Thermal magnetization of the spin-½ anisotropic XY antiferromagnet in a field on the prismatic pentagonal lattice with two types of bond at T = 16

The infinite prismatic pentagonal lattice has sites A, B and C in each cell (x,y). With a bare letter meaning cell 0, the bonds of type 1 are the translates of A–B, A–B(−1,0) and C–C(1,0); those of type 2 are the translates of A–C(0,−1) and B–C. Each site has Pauli matrices X, Y, Z, and H is the sum of 2 XᵢXⱼ + YᵢYⱼ over bonds of type 1, XᵢXⱼ + (1/2) YᵢYⱼ over bonds of type 2 and −Zᵢ over sites. Bound ⟨Z₁⟩, where spin 1 is on A, in any equilibrium state at temperature T = 16 that has all of H's symmetries.

Bounds are rounded outwards (lower ones down, upper ones up), unless marked "about". Gaps come from the printed numbers.

In equilibrium no local operator a can lower the free energy, which gives the energy–entropy balance ⟨a†[H,a]⟩/T ≥ ⟨a†a⟩ ln(⟨a†a⟩/⟨aa†⟩). The right side is convex, and so at least its tangent (1 + t)⟨a†a⟩ − c⟨aa†⟩ whenever c ≥ eᵗ.

Number the nearby sites 2 = B, 3 = B(−1,0), 4 = C(0,−1), 5 = A(1,0), 6 = C. Then [H, X₁] = −2iZ₁Y₂ − 2iZ₁Y₃ − iZ₁Y₄ − 2iY₁ and [H, Z₁] = −4iY₁X₂ + 2iX₁Y₂ − 4iY₁X₃ + 2iX₁Y₃ − 2iY₁X₄ + iX₁Y₄, and so on. Symmetry, with complex conjugation, reduces the averages needed below to m₁ = ⟨Z₁⟩, m₂ = ⟨X₁X₂⟩, m₃ = ⟨Y₁Y₂⟩, m₄ = ⟨Y₁Y₄⟩, m₅ = ⟨X₁X₄⟩, m₆ = ⟨Z₁Z₂⟩, m₇ = ⟨Y₂Y₃⟩, m₈ = ⟨Y₂Y₄⟩, m₉ = ⟨X₂X₃⟩ and m₁₀ = ⟨X₂X₄⟩. Each inequality is scaled to whole numbers.

For a lower bound:
a = X₂ + iY₂ has ⟨a†a⟩ = 2 − 2m₁, ⟨aa†⟩ = 2 + 2m₁ and ⟨a†[H,a]⟩ = −4 + 4m₁ − 8m₂ − 4m₃ − m₄ − 2m₅, and with t = 0, c = 1 gives −4 + 68m₁ − 8m₂ − 4m₃ − m₄ − 2m₅ ≥ 0.
a = Z₂ − iX₁Y₂ + iY₁X₂ − Z₁ has ⟨a†a⟩ = 4 − 4m₂ − 4m₃ − 4m₆, ⟨aa†⟩ = 4 + 4m₂ + 4m₃ − 4m₆ and ⟨a†[H,a]⟩ = 24 − 40m₂ − 32m₃ − 4m₄ − 8m₅ − 24m₆ + 8m₇ + 4m₈ + 16m₉ + 8m₁₀, and with t = 1, c = 11/4 gives 18 + 66m₂ + 68m₃ − m₄ − 2m₅ − 18m₆ + 2m₇ + m₈ + 4m₉ + 2m₁₀ ≥ 0.
Added with weights 14, 1, these make −38 + 952m₁ − 46m₂ + 12m₃ − 15m₄ − 30m₅ − 18m₆ + 2m₇ + m₈ + 4m₉ + 2m₁₀ ≥ 0. As no m exceeds 1 in size, m₁ ≥ −23/238, about −0.097.

For an upper bound:
a = X₂ − iY₂ has ⟨a†a⟩ = 2 + 2m₁, ⟨aa†⟩ = 2 − 2m₁ and ⟨a†[H,a]⟩ = 4 + 4m₁ − 8m₂ − 4m₃ − m₄ − 2m₅, and with t = 1/4, c = 9/7 gives 36 − 540m₁ − 56m₂ − 28m₃ − 7m₄ − 14m₅ ≥ 0.
a = Z₂ − iX₁Y₂ + iY₁X₂ − Z₁ has ⟨a†a⟩ = 4 − 4m₂ − 4m₃ − 4m₆, ⟨aa†⟩ = 4 + 4m₂ + 4m₃ − 4m₆ and ⟨a†[H,a]⟩ = 24 − 40m₂ − 32m₃ − 4m₄ − 8m₅ − 24m₆ + 8m₇ + 4m₈ + 16m₉ + 8m₁₀, and with t = 1, c = 11/4 gives 18 + 66m₂ + 68m₃ − m₄ − 2m₅ − 18m₆ + 2m₇ + m₈ + 4m₉ + 2m₁₀ ≥ 0.
Added with weights 2, 1, these make 90 − 1080m₁ − 46m₂ + 12m₃ − 15m₄ − 30m₅ − 18m₆ + 2m₇ + m₈ + 4m₉ + 2m₁₀ ≥ 0. As no m exceeds 1 in size, m₁ ≤ 11/54, about 0.204.

Imposing this for every a on k connected sites, at 12 equally spaced t up to ±0.55, with stationarity and positive density matrices on k + 1 sites, is a semidefinite program. Gaps are relative to the last interval's midpoint, 0.0610.
k | shapes of k sites | unknown averages | m₁ ≥ | m₁ ≤ | gap | time
1 | 2 | 11 | −0.117 | 0.212 | 539% | 0.3 s
2 | 3 | 55 | 0.040 | 0.084 | 72% | 0.5 s
3 | 5 | 405 | 0.049 | 0.073 | 39% | 14 s

At k = 3, the range is [−0.955, 0.954] without the balance inequalities, [0.048, 0.096] with only the negative t, [0.043, 0.073] with only the positive t, and [0.048, 0.074] with four t up to ±0.45. Leaving out stationarity changes neither end by as much as 0.001. At other temperatures, with the t spaced to suit, it is [0.014, 0.017] at T = 64, [0.028, 0.034] at T = 32, [0.064, 0.163] at T = 8 and [0.026, 0.326] at T = 4.